Ground-state conditions on ⟨Z⟩ for the mixed-field Ising antiferromagnet on a partly bond-decorated Shastry–Sutherland lattice, J = (1, 1), g = 4, h = 1.2

Spins 1/2 with Pauli matrices X, Y, Z sit on the infinite Shastry–Sutherland lattice with an extra site on each bond of one kind. Its 2D cell has six sites (A1 to A4, B1, B2), and A2(0,1) is A2 shifted by (0,1) cells. Each cell's twelve bonds form two symmetry classes:
class 1, J₁ = 1: A1–A2, A1–A2(0,1), A1–A3, A1–A3(−1,0), A2–A4, A2–A4(−1,0), A3–A4, A3–A4(0,1) (original bonds, making a connected net)
class 2, J₂ = 1: A1–B1, A2–B2, A3–B2, A4–B1(1,−1) (making three-site paths)
H = Σ J ZᵢZⱼ − h Σ Xᵢ − g Σ Zᵢ counts each bond once, with g = 4 and h = 1.2. Bound m(B), the mean of ⟨Z⟩ over the B sites, from both sides, for every periodic state that has the least energy per site, e.

Bounds and ranges are rounded outwards (lower ends down, upper ends up). Widths and percentages come from the printed numbers.

Let z₁, z₂ be the means of ⟨ZZ⟩ over each class, x(A), x(B) those of ⟨X⟩ over each letter's sites and m(A), m(B) those of ⟨Z⟩ over each letter's sites. Then e = (4/3)z₁ + (2/3)z₂ − 0.8 x(A) − 0.4 x(B) − (8/3)m(A) − (4/3)m(B). A ground state is stationary, ⟨[H, O]⟩ = 0 for any local O. It is also stable, ⟨P†[H, P]⟩ ≥ 0, as no local operator P can lower its energy (Bratteli–Kishimoto–Robinson). Both conditions are linear in the state, so they survive averaging over symmetries.

Call B1 site 0 and its neighbours A1, A4(−1,1) sites 1 to 2. Then
  [H, Z₀]/2i = 1.2 Y₀
  [H, Y₀]/2i = 4X₀ − 1.2 Z₀ − X₀Z₁ − X₀Z₂
For P = aZ₀ + ibY₀, stability reads a²(1.2 x(B)) + 2ab(1.2) + b²(4m(B) + 1.2 x(B) − 2z₂) ≥ 0 for all real a and b. In particular a = ±b gives 2.4 x(B) + 4m(B) − 2z₂ + 2.4 ≥ 0 and 2.4 x(B) + 4m(B) − 2z₂ − 2.4 ≥ 0.
Stationarity of Y₀Z₁, with equivalent strings merged, is
  −x(B) + 4⟨X₀Z₁⟩ + 1.2 ⟨Y₀Y₁⟩ − 1.2 z₂ − ⟨X₀Z₁Z₂⟩ = 0.

Any state bounds e from above. These repeat a unit along the given cell vectors, perhaps with commuting or disjoint gates on top, so that interval arithmetic can evaluate them on the infinite lattice.
optimized unit | repeated by | e ≤
six unentangled spins | (1,0) (0,1) | −2.9743
six spins with 12 commuting gates exp(−iθSᶻSᶻ), one a bond, in local axes | (1,0) (0,1) | −2.9793
one 12-site cluster | (1,1) (1,−1) | −2.9779
one 12-site cluster joined by two 4-site and one 3-site gate | (1,0) (0,2) | −2.9798

The matrix ⟨P†Q⟩ over any list of operators is positive semidefinite in every state. A ground state averaged over symmetries keeps its energy, so entries can be equated under translations and 8 point operations, and many vanish or coincide by spin symmetries and time reversal. Optimizing over the remaining entries, or moments, is a semidefinite program, whose dual certificate is verified in interval arithmetic. Lists are centred on A1 and B1, with 1 included, and reach is the sum of an operator's sites' distances from the centre, in bonds. This positivity uses X, Y, Z to reach 2 (51+27); H's own bond strings to reach 3 (22+10); other Pauli strings on bonds to reach 1 (40+16). Stability uses X, Y, Z to reach 1 (18+9); bond strings to reach 1 (45+18). The equations come from those short products O of two listed operators whose commutator needs no new moment. Each row minimizes and maximizes m(B), and also e where no trial energy is assumed.
row | constraints | moments | equations | m(B) | width, of the possible 2 | e | seconds for m(B)
1 | positivity, and e at most the unentangled state's | 749 | 0 | 0.813 to 0.979 | 8.3% | ≥ −2.9931 | 0.9
2 | positivity, and e at most the best trial state's | 749 | 0 | 0.831 to 0.971 | 7.0% | ≥ −2.9931 | 0.9
3 | positivity and stationarity, with no trial state | 749 | 45 | −0.981 to 0.981 | 98% | −2.9929 to 6.0930 | 0.6
4 | row 3, and stability for P on one site | 749 | 45 | 0.902 to 0.923 | 1.1% | −2.9929 to −2.7769 | 1
5 | row 3, and stability for sums of one-site operators | 749 | 45 | 0.906 to 0.922 | 0.80% | −2.9929 to −2.8208 | 1
6 | row 5, with bond strings in those sums | 1183 | 111 | 0.909 to 0.919 | 0.50% | −2.9909 to −2.8591 | 3
7 | row 6 without stationarity | 1183 | 0 | 0.908 to 0.921 | 0.65% | −2.9915 to −2.8541 | 2
8 | row 6, and e at most the best trial state's | 1183 | 111 | 0.915 to 0.918 | 0.15% | ≥ −2.9909 | 3
9 | row 8 with longer lists | 3420 | 450 | 0.915 to 0.917 | 0.10% | ≥ −2.9873 | 53

Row 9 takes X, Y, Z to reach 3 (102+69) for positivity and X, Y, Z to reach 2 (51+27) for stability. The trial energy alone (row 2) leaves a window of 0.14, stability and stationarity alone (row 6) leave 0.01, and together (row 8) they leave 0.003. With no wavefunction at all, the conditions prove e ≤ −2.8591, which is weaker than even the unentangled state.

The rows' certificates aren't printed. Row 9 gives the best lower bound on e, and a trial state the best upper one. So −2.9873 ≤ e ≤ −2.9798, which is 0.0055 to 0.0130 below the unentangled state's −2.9743. Diagonalizing 12 sites with periods (1,1) (1,−1) gives an uncertified −2.9871.
The result is 0.915 ≤ m(B) ≤ 0.917, from row 9. The unentangled state has 0.918, which is ruled out, and the best trial state has 0.917. Row 8 also bounds other symmetry-averaged means:
mean | proved range
z₁ | −0.562 to −0.407
z₂ | 0.136 to 0.204
x(A) | 0.526 to 0.615
ZZ on A1–B2 (2 steps apart) | 0.224 to 0.280
ZZ on A1–A4(−1,1) (2 steps apart) | 0.503 to 0.649
ZZ on A1–B1(1,0) (3 steps apart) | 0.138 to 0.216

At other fields, row 6 needs no trial state to give:
h | m(B) | e | width of e's range, relative to its lower end
0.7 | 0.961 to 0.971 | −2.7828 to −2.5361 | 8.9%
0.95 | 0.936 to 0.947 | −2.8756 to −2.6928 | 6.4%
1.45 | 0.880 to 0.889 | −3.1259 to −3.0334 | 3.0%
1.7 | 0.850 to 0.858 | −3.2782 to −3.2141 | 2.0%
2.2 | 0.791 to 0.796 | −3.6231 to −3.5916 | 0.87%
The row for h = 0.45 is left out, as the solver stopped short there.